Rydberg blockade on a 9×4 array, at detuning Δ = 3

36 atoms sit on a square grid of spacing 1:
  1  2  3  4
  5  6  7  8
  9 10 11 12
 13 14 15 16
 17 18 19 20
 21 22 23 24
 25 26 27 28
 29 30 31 32
 33 34 35 36
A radius of 1.6 blockades 107 pairs. No such pair may be doubly excited. In units of half the Rabi frequency, H = −Σ σˣᵢ − Δk on the allowed configurations, where k counts excited atoms and Δ = 3. Bound the lowest energy E₀.

Bounds, including those on Hψ/ψ, ⟨k⟩ and the cliques' levels, are rounded outwards (lower ones down, upper ones up). Widths come from the printed bounds.

Keeping the blockade only inside the cliques {1,2,5,6}, {3,4,7,8}, {9,10,13,14}, {11,12,15,16}, {17,18}, {19,20,23,24}, {21,22,25,26}, {27,28}, {29,30,33,34}, {31,32,35,36} enlarges the space, which can only lower the energy. Each clique is then a superatom whose drive grows as √size, with lowest level −(3 + √(9 + 4×4))/2 = −4 and −(3 + √(9 + 4×2))/2 > −3.562, so E₀ ≥ −8×4 − 2×3.562 = −39.124.

Off-diagonal elements are ≤ 0, so E₀ ≥ min Hψ/ψ for any ψ > 0 (Barta). The N(k) configurations with k excitations leave at most F(k) atoms free to be excited. Take ψ = 1.09ᵏ. Then Hψ/ψ (last column) is lowest for an excited set that leaves the most free:
k | N | such a set | its free atoms | F | −k/1.09 − 3k − 1.09F ≥
0 | 1 | {} | {1…36} | 36 | −39.24
1 | 36 | {1} | {3,4,7…36} | 32 | −38.8
2 | 523 | {1,3} | {9…36} | 28 | −38.36
3 | 3990 | {1,3,9} | {11,12,15…36} | 24 | −37.92
4 | 17,484 | {1,3,9,11} | {17…36} | 20 | −37.47
5 | 45,274 | {1,9,17,25,33} | {3,4,7,8,11,12,15,16,19,20,23,24,27,28,31,32,35,36} | 18 | −39.21
6 | 68,545 | {1,3,9,17,25,33} | {11,12,15,16,19,20,23,24,27,28,31,32,35,36} | 14 | −38.77
7 | 57,648 | {1,3,9,11,17,25,33} | {19,20,23,24,27,28,31,32,35,36} | 10 | −38.33
8 | 24,067 | {1,3,9,11,17,19,25,33} | {27,28,31,32,35,36} | 6 | −37.88
9 | 3988 | {1,3,9,11,17,19,25,27,33} | {35,36} | 2 | −37.44
10 | 243 | {1,3,9,11,17,19,25,27,33,35} | {} | 0 | −39.18
So this ψ gives E₀ ≥ −39.24. From above, ψ = 3.7ᵏ weights the rows by N×13.69ᵏ, mostly k = 7 (3.3%), k = 8 (18.7%), k = 9 (42.4%) and k = 10 (35.4%). The unrounded weights give ⟨k⟩ ≥ 9.092, so E₀ ≤ −(3 + 2/3.7)⟨k⟩ ≤ −32.19.

Now let ψ be any function of k. Barta gives E₀ ≥ −38.09 if every ratio r(k) = ψ(k+1)/ψ(k) has F(k)r(k) ≤ 38.09 − 3k − k/r(k−1). Rounding each down:
  r(0) = 38.09/36 → 1.058
  r(1) = (38.09 − 3 − 1/1.058)/32 → 1.067
  r(2) = (38.09 − 6 − 2/1.067)/28 → 1.0791
  r(3) = (38.09 − 9 − 3/1.0791)/24 → 1.0962
  r(4) = (38.09 − 12 − 4/1.0962)/20 → 1.122
  r(5) = (38.09 − 15 − 5/1.122)/18 → 1.0352
  r(6) = (38.09 − 18 − 6/1.0352)/14 → 1.021
  r(7) = (38.09 − 21 − 7/1.021)/10 → 1.0233
  r(8) = (38.09 − 24 − 8/1.0233)/6 → 1.0453
  r(9) = (38.09 − 27 − 9/1.0453)/2 → 1.24
and finally 38.09 − 30 − 10/1.24 ≈ 0.025 ≥ 0. This is a tridiagonal eigenproblem with squared off-diagonals (k+1)F(k) = 36, 64, 84, 96, 100, 108, 98, 80, 54, 20. Rayleigh's upper bound replaces F(k) by its mean (k+1)N(k+1)/N(k), giving 36, 2²×523/36 ≈ 58.1, 3²×3990/523 ≈ 68.7, 4²×17484/3990 ≈ 70.1, 5²×45274/17484 ≈ 64.7, 6²×68545/45274 ≈ 54.5, 7²×57648/68545 ≈ 41.2, 8²×24067/57648 ≈ 26.7, 9²×3988/24067 ≈ 13.4, 10²×243/3988 ≈ 6.09.

Or each excited atom brings its own factor:
atoms | neighbours | factor | true occupation ≈
1, 4, 33, 36 | 1: {2,5,6} | 1.38 | 0.65
2, 3, 34, 35 | 2: {1,3,5,6,7} | 1.38 | 0.22
5, 8, 29, 32 | 5: {1,2,6,9,10} | 0.6 | 0.001
9, 12, 25, 28 | 9: {5,6,10,13,14} | 1.38 | 0.65
13, 16, 21, 24 | 13: {9,10,14,17,18} | 0.6 | 0.002
17, 20 | 17: {13,14,18,21,22} | 1.38 | 0.65
6, 7, 30, 31 | 6: {1,2,3,5,7,9,10,11} | 0.6 | 0.001
10, 11, 26, 27 | 10: {5,6,7,9,11,13,14,15} | 1.38 | 0.22
14, 15, 22, 23 | 14: {9,10,11,13,15,17,18,19} | 0.6 | 0.001
18, 19 | 18: {13,14,15,17,19,21,22,23} | 1.38 | 0.22
Of the 221,799 configurations, none is worse than the first of these three:
  {5,7,13,15,21,23,29,31} excited, none free: −24 − 8/0.6 ≥ −37.334
  {5,7,13,16,21,23,29,31} excited, none free: −24 − 8/0.6 ≥ −37.334
  {5,7,13,16,21,24,29,31} excited, none free: −24 − 8/0.6 ≥ −37.334
So E₀ ≥ −37.334, against −39.24 with one factor.

Barta's and Rayleigh's bounds, each optimized separately, with parameters counted after symmetry and widths relative to the 4.9639 that driving provably gains below −30:
  ψ(k), from the two tridiagonal eigenvalues (10 parameters): [−38.0879, −32.3779], 115%
  a factor per excited atom (10 parameters, 1 s): [−37.2494, −34.8511], 48%
  × a function of k (19 parameters, 2 s): [−36.6890, −34.8528], 37%
  × a factor per free atom (28 parameters, 6 s): [−35.2485, −34.9544], 5.9%
  × pair factors at distance 2 in the blockade graph (62 parameters, 38 s): [−35.1141, −34.9562], 3.2%
  eigenvector (all 221,799 configurations, 2 s): [−34.9640, −34.9639]

Eigenvectors also give E₀ ≥ −32.8132 at Δ = 2.75 and −37.1553 at 3.25. By concavity in Δ, the ground state's ⟨k⟩ lies between 4(34.9639 − 32.8132) = 8.6028 and 4(37.1553 − 34.9639) = 8.7656.